The first electron miniband of a nonpolar GaN/AlGaN superlattice with three layers in 3.7 nm

At zero in-plane momentum, an electron's envelope u(z) has H = −(d/dz) p (d/dz) + V, with p = (38.1/m) meV nm² for a relative mass m. These model layers repeat without end:

layer | material | d (nm) | V (meV) | m
1 | Al0.5Ga0.5N | 0.5 | 850 | 0.26
2 | GaN | 2 | 0 | 0.2
3 | Al0.1Ga0.9N | 1.2 | 160 | 0.21

Enclose miniband 1 for all Bloch vectors, in meV.

All bounds are rounded outwards (lower ones down, upper ones up). Widths, gaps and percentages come from the printed bounds.

A free (Neumann) cut lets u jump, so it can only lower the levels. A hard (Dirichlet) one forces u = 0, and can only raise them. Neither leaves any dependence on the Bloch vector. Cutting all three interfaces leaves boxes with levels V + p(jπ/d)², from j = 0 if free and j = 1 if hard. Here p ≈ 146.538, 190.50, 181.43 and pπ²/d² ≈ 5785.1, 470.04, 1243.5. Rounded outwards, the free levels start 0, 160 and the hard ones 471, 1404.

Each level is certified by a count. A layer's solution with end values u and w gives ⟨H − E⟩ = a(u² + w²) − 2buw, where q = √(|E − V|/p), a = pq cot qd and b = pq/sin qd (hyperbolic if E < V). Adding these forms gives an exact Schur complement, a cyclic matrix in which neighbouring interfaces couple by −b (the last by +b if u is antiperiodic). So the levels below E number Σ ⌊qd/π⌋, over layers with E > V, plus that matrix's negative pivots (Wittrick–Williams).

By Floquet theory the bottom of miniband 1 is the first periodic level. At E = 113.9, with p and q unrounded in the later columns:

layer | E − V | q | qd | a | b
1 | −736.1 | 2.2413 | 1.121 | 406.581 | 239.668
2 | 113.9 | 0.7732 | 1.546 | 3.583 | 147.346
3 | −46.1 | 0.5041 | 0.605 | 169.196 | 142.349

From the interface before layer 1, the diagonal is 575.777, 410.164, 172.779 and the corner entry −142.349. These rounded entries have pivots 576, 310, 0.077, of the same signs as the exact ones, so the count is 0 + 0 = 0 and the bottom is above 113.9.

The top of miniband 1 is the first antiperiodic level. At E = 163.6:

layer | E − V | q | qd | a | b
1 | −686.4 | 2.1643 | 1.082 | 399.44 | 242.83
2 | 163.6 | 0.9267 | 1.853 | −51.27 | 183.83
3 | 3.6 | 0.1409 | 0.169 | 149.75 | 151.91

From the interface before layer 1, the diagonal is 549.19, 348.17, 98.48 and the corner entry 151.91. These rounded entries have pivots 549, 241, −0.059, of the same signs as the exact ones, so the count is 0 + 1 = 1 and the top is below 163.6.

Bisecting on the same count gives the levels for each choice of cut:

cut at | bottom ≥ | top ≤ | excess over the last row's width | time
every interface | 0 | 471 | 848% | –
middle of layer 1 only | 109.6 | 168.6 | 19% | 47 ms on average
middle of layer 2 only | 100 | 343 | 389% | –
middle of layer 3 only | 93.9 | 192.7 | 99% | –
no cut | 113.92 | 163.58 | – | 41 ms

The free cut in layer 1 loses about 4.3 at the bottom. Adding γu² just after it and subtracting γu² just before it changes nothing in the uncut crystal, but makes the bound 112.80 at γ = 38, 113.92 at γ = 77 and 108.41 at γ = 150 meV nm. These γ are chosen from the uncut crystal's edge state, as about half, once and twice its p(du/dz)/u ≈ 76.8 there.

With no cut, the bottom is also at most 113.93 and the top at least 163.57, so the width lies in [49.64, 49.66]. Miniband 2 starts in [383.93, 383.94], so the gap above lies in [220.35, 220.37].